Vibrational levels v = 0 to 7 of ¹⁸O¹⁹F

The ²Π state of ¹⁸O¹⁹F, not rotating and with electron spin ignored, is modelled in cm⁻¹ on the whole line by

H = −11.4 d²/dx² + V, V = 23260y² + 2200y³ − 1000y⁴ − 2000y⁵ + 500y⁶, y = 1 − e⁻ˣ < 1.

Here x = 2.5(r − 1.358) for a bond length r in Å, and the reduced mass 9.2426 u gives the kinetic coefficient K = 11.4. V was fitted to CCSD(T)/def2-TZVPP energies from 1.15 to 1.71 Å (rms error 7 cm⁻¹ about its unrounded minimum) and made to keep a single well outside that range; the rounded numbers define H.

Enclose the eigenvalues E₀ < … < E₇. Could a single Morse curve have these 8 levels? All claims are about this model, not about experiment.

Bounds, including derived ones and any figure marked "at least", are rounded outwards (lower ones down, upper ones up). Unless stated otherwise, widths and differences come from the printed numbers.

A lower bound on E₇ from a trial function needs one on E₈ first. The Morse curve M = 22600(y + 0.0085)² − 39 lies under V, since V − M ≈ 37.37 − 384.2y + 660y² + 2200y³ − 1000y⁴ − 2000y⁵ + 500y⁶ is never negative for y ≤ 1 (Sturm's theorem). Its levels, 1023.794(v + ½) − 11.4(v + ½)² − 39, are lower bounds by the min–max principle: E₀ ≥ 470.0, E₁ ≥ 1471.0, E₂ ≥ 2449.2, E₃ ≥ 3404.6, E₄ ≥ 4337.2, E₅ ≥ 5247.0, E₆ ≥ 6134.0, E₇ ≥ 6998.2 and E₈ ≥ 7839.5.

As trial functions take φ_v = exp(−(44.8 − v)x − 45e⁻ˣ) L_v^(89.6 − 2v)(90e⁻ˣ), with L a Laguerre polynomial. They are the eigenfunctions of a Morse curve close to 23085(y + 0.00667)², and their mean energies ε and variances σ² are rational. Kato's inequalities, ε − σ²/(β − ε) ≤ E_v ≤ ε + σ²/(ε − α) for E_(v−1) ≤ α < ε < β ≤ E_(v+1), pass each level's best bound so far to its neighbour. Going down, the first step is 7111.792 − 2763.3/(7839.5 − 7111.792) for E₇. Going up from E₀ ≤ 512.58, the first step is 1520.480 + 1364.7/1007.9 for E₁.

v | ε | σ² | lower | upper
0 | 512.576 | 663.3 | 511.91 | 512.58
1 | 1520.480 | 1364.7 | 1519.09 | 1521.84
2 | 2507.077 | 1284.1 | 2505.74 | 2508.38
3 | 3472.102 | 1011.5 | 3471.02 | 3473.16
4 | 4415.310 | 901.1 | 4414.33 | 4416.27
5 | 5336.469 | 1132.6 | 5335.20 | 5337.70
6 | 6235.364 | 1762.3 | 6233.34 | 6237.33
7 | 7111.792 | 2763.3 | 7107.99 | 7114.96

Lehmann's method uses all functions at once: if (H − λ)(H − 7839.5) is negative on a j-dimensional space, at least j levels lie between λ and 7839.5, and as at most 8 lie below that, E_(8−j) > λ. Take exp(−(37.8 + k)x − 45e⁻ˣ) for k = 0, …, N − 1, which span φ₀ to φ₇ at N = 8. With Ritz values from above, the widths for some of the levels, in parts per million of the fundamental (1008 cm⁻¹), are as follows. The first row is the table above, and the others are taken before rounding. Only the first row's time includes optimizing the exponents.

functions | E₀ | E₁ | E₃ | E₅ | E₆ | E₇ | time
one each | 660 | 2700 | 2100 | 2500 | 4000 | 6900 | 800 ms
N = 8 | <0.001 | 0.032 | 21 | 300 | 650 | 2700 | 10 ms
N = 12 | <0.001 | <0.001 | <0.001 | 0.013 | 0.17 | 21 | 10 ms
N = 16 | <0.001 | <0.001 | <0.001 | <0.001 | <0.001 | 0.0012 | 20 ms

For v = 2 and 3, ε is provably below E_v (by up to 0.14), so the mean alone would have been a false upper bound. The best of these enclosures for ¹⁸O¹⁹F, rounded outwards, are:

v | E_v | E_v − 2E_(v−1) + E_(v−2)
0 | [511.9554, 511.9555] | –
1 | [1520.4092, 1520.4093] | –
2 | [2507.2206, 2507.2207] | [−21.6426, −21.6422]
3 | [3472.2336, 3472.2337] | [−21.7986, −21.7982]
4 | [4415.2874, 4415.2875] | [−21.9594, −21.9590]
5 | [5336.2184, 5336.2185] | [−22.1230, −22.1226]
6 | [6234.8617, 6234.8618] | [−22.2879, −22.2875]
7 | [7111.0535, 7111.0536] | [−22.4517, −22.4513]

A Morse spectrum has equal second differences, so these levels are not one. Extrapolating it from the lowest three gives 21E₂ − 35E₁ + 15E₀ for v = 7. That lies in [7116.6381, 7116.6452], and is too high by at least 5.5 cm⁻¹.

Gaps and ratios use the printed bounds unless stated. Intermediate decimals and uncertified values are each rounded from full precision.